Heat-bath dynamics of proper 5-colourings of a path

Each site of an infinite chain has one of the colours a, b, c, d, e. There may be no pair of equal neighbours. A configuration's weight has a factor 1/2 for each a. At rate 1 each site is redrawn given all the others. Bound the generator's gap Δ in equilibrium.

All bounds are rounded outwards (lower ones down, upper ones up). The percentage width comes from the printed bounds, as does the percentage after “at least”, which is rounded down.

Minus the generator is H = Σhᵢ, with projectors hᵢ = 1 − (conditional average over site i). In each context, with a dot for that site, the odds of a:b:c:d:e are
0:1:1:1:1 in a·a
0:0:1:1:1 in a·b b·a
0:1:0:1:1 in a·c c·a
0:1:1:0:1 in a·d d·a
0:1:1:1:0 in a·e e·a
1:0:2:2:2 in b·b
1:0:0:2:2 in b·c c·b
1:0:2:0:2 in b·d d·b
1:0:2:2:0 in b·e e·b
1:2:0:2:2 in c·c
1:2:0:0:2 in c·d d·c
1:2:0:2:0 in c·e e·c
1:2:2:0:2 in d·d
1:2:2:0:0 in d·e e·d
1:2:2:2:0 in e·e
The moves connect all fillings of 2 or more sites, so only constants are invariant.

Path coupling gives Δ ≥ κ if a one-site difference between two copies always heals faster, by κ, than it spreads. The same update rule extends to forbidden configurations, so the copies may pass through those. The difference heals at rate 1, and spreads at the total variation by which it shifts a neighbour's law. When the site beyond is a, b, c, d, e, that is:
difference | either side | worst total
a/b | 1/4, 1/7, 1/3, 1/3, 1/3 | 2/3
a/c | 1/4, 1/3, 1/7, 1/3, 1/3 | 2/3
a/d | 1/4, 1/3, 1/3, 1/7, 1/3 | 2/3
a/e | 1/4, 1/3, 1/3, 1/3, 1/7 | 2/3
b/c | 1/3, 2/7, 2/7, 2/5, 2/5 | 4/5
b/d | 1/3, 2/7, 2/5, 2/7, 2/5 | 4/5
b/e | 1/3, 2/7, 2/5, 2/5, 2/7 | 4/5
c/d | 1/3, 2/5, 2/7, 2/7, 2/5 | 4/5
c/e | 1/3, 2/5, 2/7, 2/5, 2/7 | 4/5
d/e | 1/3, 2/5, 2/5, 2/7, 2/7 | 4/5
So κ = 1 − 4/5 = 1/5.

H² is H plus anticommutators, and only nearby ones can be negative. They obey {hᵢ,hⱼ} ≥ −c(hᵢ + hⱼ), with c the largest canonical correlation below 1 between the two sites, given the rest. The leading cases, one for each nonzero value:
context | joint weights | c²
a··a | [[0,0,0,0,0], [0,0,1,1,1], [0,1,0,1,1], [0,1,1,0,1], [0,1,1,1,0]] | 1/9
a··b | [[0,0,0,0,0], [1,0,2,2,2], [1,0,0,2,2], [1,0,2,0,2], [1,0,2,2,0]] | (210x − 1)(15x − 2)² = 0, x = 2/15
b··b | [[0,0,1,1,1], [0,0,0,0,0], [1,0,0,2,2], [1,0,2,0,2], [1,0,2,2,0]] | (25x − 1)(25x − 4)² = 0, x = 4/25
So c ≤ 2/5: H² ≥ (1 − 2c)H gives Δ ≥ 1/5.

The transfer matrix on a, b, c, d, e is [[0,2,2,2,2], [1,0,2,2,2], [1,2,0,2,2], [1,2,2,0,2], [1,2,2,2,0]]/2. From (x + 1)³(x² − 3x − 2) = 0 its top eigenvalue is (3 + √17)/2, with left vector (1, 1.781, 1.781, 1.781, 1.781) and right (1, 0.8904, 0.8904, 0.8904, 0.8904). Unrounded, these give P(a) = 0.136, P(b) = 0.216, P(c) = 0.216, P(d) = 0.216, P(e) = 0.216.

Upper bounds. A test function Σₓe^(ikx)uₓ gives Δ ≤ f/S, its Dirichlet form over its variance, per site. Below, [w] is 1 where the string w occurs and 0 elsewhere. For u = [bc] at k = π, f sums probability × rate × |change|² over one direction of each move that contributes: a(d→b)c 0.009560 × 1/3 × 1; a(e→b)c 0.009560 × 1/3 × 1; b(c→a)b 0.01702 × 1/7 × 1; b(c→a)d 0.01702 × 1/5 × 1; b(c→a)e 0.01702 × 1/5 × 1; b(d→c)a 0.009560 × 1/3 × 1; b(d→c)b 0.01702 × 2/7 × 1; b(d→c)e 0.01702 × 2/5 × 1; b(e→c)a 0.009560 × 1/3 × 1; b(e→c)b 0.01702 × 2/7 × 1; b(e→c)d 0.01702 × 2/5 × 1; c(b→a)c 0.01702 × 1/7 × 1; c(d→b)c 0.01702 × 2/7 × 1; c(e→b)c 0.01702 × 2/7 × 1; d(b→a)c 0.01702 × 1/5 × 1; d(e→b)c 0.01702 × 2/5 × 1; e(b→a)c 0.01702 × 1/5 × 1; e(d→b)c 0.01702 × 2/5 × 1. S is the Fourier sum of the covariances at all distances, and both come from unrounded values. The best few distinct bounds from each length of string, with k the best multiple of π/2 or π/3 for each u:
u | mean | covariance at distance 0, 1, … | k | S | f | Δ ≤
[a] | 0.136 | 0.118, −0.0185, 0.00292 | π | 0.162 | 0.111 | 0.686
[b] | 0.216 | 0.169, −0.0466, 0.0130 | π | 0.2985 | 0.1400 | 0.470
[a] − [b] | −0.0798 | 0.346, −0.0745, 0.0173 | π | 0.5411 | 0.3064 | 0.567
[b] − [c] | 0 | 0.432, −0.121, 0.0340 | π | 0.769 | 0.355 | 0.462
[ab] | 0.0340 | 0.0329, −0.00116, 0.000183 | π | 0.0356 | 0.0509 | 1.43
[bc] | 0.0606 | 0.0570, −0.00368, 0.00110 | π | 0.0674 | 0.0779 | 1.16
Optimizing u on 2, 3, 4 sites (15, 60, 240 parameters, 0.2 s) gives Δ ≤ 0.462, 0.450, 0.449 at k = π.

Lower bounds. Let εₘ be the least nonzero level of m consecutive terms with the worst fixed boundary. Terms more than 1 apart commute, so their products are ≥ 0, and ‖h‖ ≤ 1. Squaring the block and adding its translates, as Knabe did, then gives Δ ≥ (mεₘ − 1)/(m − 1). Gosset and Mozgunov's weights j(m + 1 − j) on the terms give (25/21)(ε₄ − 1/5) at m = 4. A semidefinite program also finds a γ for which H² − γH splits into positive m-term pieces and positive distant products, so Δ ≥ γ.
m | largest matrix | εₘ ≥ | that boundary | Knabe | Gosset–Mozgunov | unknowns in the program | γ | seconds
2 | 13 | 3/5 | b…c | 1/5 | 1/5 | 90 | 0.225 | 0.08
3 | 52 | 0.5450 | b…b | 0.3175 | 0.340 | 1890 | 0.421 | 2
4 | 205 | 0.5120 | b…c | 0.349 | 13/35 | – | not run | 0.3

So 0.421 ≤ Δ ≤ 0.449, a width of 6.2% of the upper bound. The level ε₄ exceeds Δ by at least 14%.